Bounds on the width of the lowest band of a planar rotor in the potential −4 cos φ + 12 cos 2φ + 2 cos 4φ

A planar rotor has H = (n − g)² + V in units of its rotational constant, with V = −4 cos φ + 12 cos 2φ + 2 cos 4φ and n = −i d/dφ on functions of period 2π. A flux of g quanta threads its ring. V has local minima of −10.5 at φ ≈ ±1.36; a local maximum of 10.0 at φ = 0; a local maximum of 18.0 at φ = π. Bound the width of the lowest band, Δ, which is the ground energy at g = ½ minus that at g = 0.

Bounds, including derived ones, are rounded outwards (lower ones down, upper ones up). The relative width of Δ's interval comes from the printed numbers.

Gauging g away makes ψ periodic at g = 0 and antiperiodic at g = ½. Let E₀ be the lowest periodic level, and E₊ and E₋ the lowest even and odd antiperiodic ones, so that Δ = min(E₊, E₋) − E₀. In z = cos φ, V = 16z⁴ + 8z² − 4z − 10. Each of these states has the sign of a known function G, so μₜ = ∫zᵗ Gψ dφ are moments of a positive measure (Handy and Bessis). Write (H − E)Gh = GR, with primes for d/dz. Then ∫GRψ = 0 for h = zᵗ is their recursion, and their Hankel minors are nonnegative.
For E₀, with G = 1 and μ₀ = 1:
  R = (z² − 1)h″ + zh′ + (16z⁴ + 8z² − 4z − 10 − E)h
  16μₜ₊₄ + 8μₜ₊₂ − 4μₜ₊₁ + [(t² − 10) − E]μₜ − t(t − 1)μₜ₋₂ = 0
  μ₄ = (10 + E + 4μ₁ − 8μ₂)/16
  μ₅ = (9μ₁ + Eμ₁ + 4μ₂ − 8μ₃)/16
  μ₆ = (−6 − E − 4μ₁ + 20μ₂ + 2Eμ₂ + 8μ₃)/32
  μ₂μ₄ − μ₃² = (10μ₂ + Eμ₂ + 4μ₁μ₂ − 8μ₂² − 16μ₃²)/16 ≥ 0
For E₊, with G = cos(φ/2) and μ₀ = 1:
  R = (z² − 1)h″ + (2z − 1)h′ + (16z⁴ + 8z² − 4z − 9.75 − E)h
  16μₜ₊₄ + 8μₜ₊₂ − 4μₜ₊₁ + [0.25(4t² + 4t − 39) − E]μₜ − tμₜ₋₁ − t(t − 1)μₜ₋₂ = 0
  μ₄ = (39 + 4E + 16μ₁ − 32μ₂)/64
  μ₅ = (4 + 31μ₁ + 4Eμ₁ + 16μ₂ − 32μ₃)/64
  μ₆ = (−23 − 4E + 62μ₂ + 8Eμ₂ + 32μ₃)/128
  μ₂μ₄ − μ₃² = (39μ₂ + 4Eμ₂ + 16μ₁μ₂ − 32μ₂² − 64μ₃²)/64 ≥ 0
For E₋, with G = sin(φ/2) and μ₀ = 1:
  R = (z² − 1)h″ + (2z + 1)h′ + (16z⁴ + 8z² − 4z − 9.75 − E)h
  16μₜ₊₄ + 8μₜ₊₂ − 4μₜ₊₁ + [0.25(4t² + 4t − 39) − E]μₜ + tμₜ₋₁ − t(t − 1)μₜ₋₂ = 0
  μ₄ = (39 + 4E + 16μ₁ − 32μ₂)/64
  μ₅ = (−4 + 31μ₁ + 4Eμ₁ + 16μ₂ − 32μ₃)/64
  μ₆ = (−23 − 4E − 32μ₁ + 62μ₂ + 8Eμ₂ + 32μ₃)/128
  μ₂μ₄ − μ₃² = (39μ₂ + 4Eμ₂ + 16μ₁μ₂ − 32μ₂² − 64μ₃²)/64 ≥ 0

An h with R > 0 contradicts this, and so excludes E. For G = 1 and E = −6.77,
  h = −z⁶ − 20z⁵ − 33z⁴ + 48z³ + 86z² − 29.2z − 53.32
  h′ = −6z⁵ − 100z⁴ − 132z³ + 144z² + 172z − 29.2
  h″ = −30z⁴ − 400z³ − 396z² + 288z + 172
  R = −16z¹⁰ − 320z⁹ − 536z⁸ + 612z⁷ + 1159.23z⁶ − 386.6z⁵ − 748.53z⁴ + 99.36z³ + 152.46z² − 9.604z + 0.2236
R is positive for −1 < z < 1, with minimum 0.075 at z ≈ 0.0309. Here h < 0, so the local energy E + R/h is below E, and E₀ < −6.77.
For G = cos(φ/2) and E = −7.3,
  h = z⁴ − 0.2z³ − 2.5z² + 0.1z + 1.74
  h′ = 4z³ − 0.6z² − 5z + 0.1
  h″ = 12z² − 1.2z − 5
  R = 16z⁸ − 3.2z⁷ − 32z⁶ − 4z⁵ + 26.19z⁴ + 4.89z³ − 6.755z² − 0.805z + 0.637
R is positive for −1 < z < 1, with minimum 0.045 at z ≈ 0.377. As h > 0 too, the local energy E + R/h exceeds E, and E₊ > −7.3 (Barta).
The table has the best bounds found as more moments are used, each with an exactly checked h. Diagonalization guides the search for E.

moments up to | E₀ | E₊ | E₋ | Δ | seconds
z⁴ | [−10.5, 18.1] | [−10.3, 18.4] | [−10.3, 18.4] | ≤ 28.9 | 0.07
z⁶ | [−8.8, −0.4] | [−8.3, −2.9] | [−9.1, 2.3] | ≤ 5.9 | 0.08
z⁸ | [−7.6, −6.1] | [−7.19, −6.61] | [−7.36, −6.53] | ≤ 0.99 | 0.08
z¹⁰ | [−7.00, −6.81] | [−7.00, −6.80] | [−6.99, −6.79] | ≤ 0.2 | 0.1
z¹² | [−6.928, −6.892] | [−6.9119, −6.9051] | [−6.912, −6.874] | ≤ 0.0229 | 0.1
z¹⁶ | [−6.90918, −6.90892] | [−6.90826, −6.90813] | [−6.89510, −6.89472] | [0.00066, 0.00105] | 0.2
z²⁰ | [−6.90905548, −6.90905449] | [−6.90820101, −6.90820008] | [−6.8948987, −6.8948968] | [0.00085348, 0.00085540] | 0.3
z²⁴ | [−6.909054982, −6.909054978] | [−6.908200548, −6.908200543] | [−6.894897807, −6.894897802] | [0.000854430, 0.000854439] | 0.5

The last interval for Δ has a width of 1.1×10⁻⁵ times its midpoint. At g = ½ the ground state is even about φ = 0 in this gauge, and the first excitation energy lies in [0.013302736, 0.013302746].

The same method gives Δ as the moment of inertia is scaled, with V and the unit of energy kept. The factor 3 was not tried, as diagonalization gives too small a Δ there.

factor | Δ
0.5 | [0.0206006, 0.0206082]
1 | [0.000854430, 0.000854439]
2 | [0.00000965137, 0.00000965198]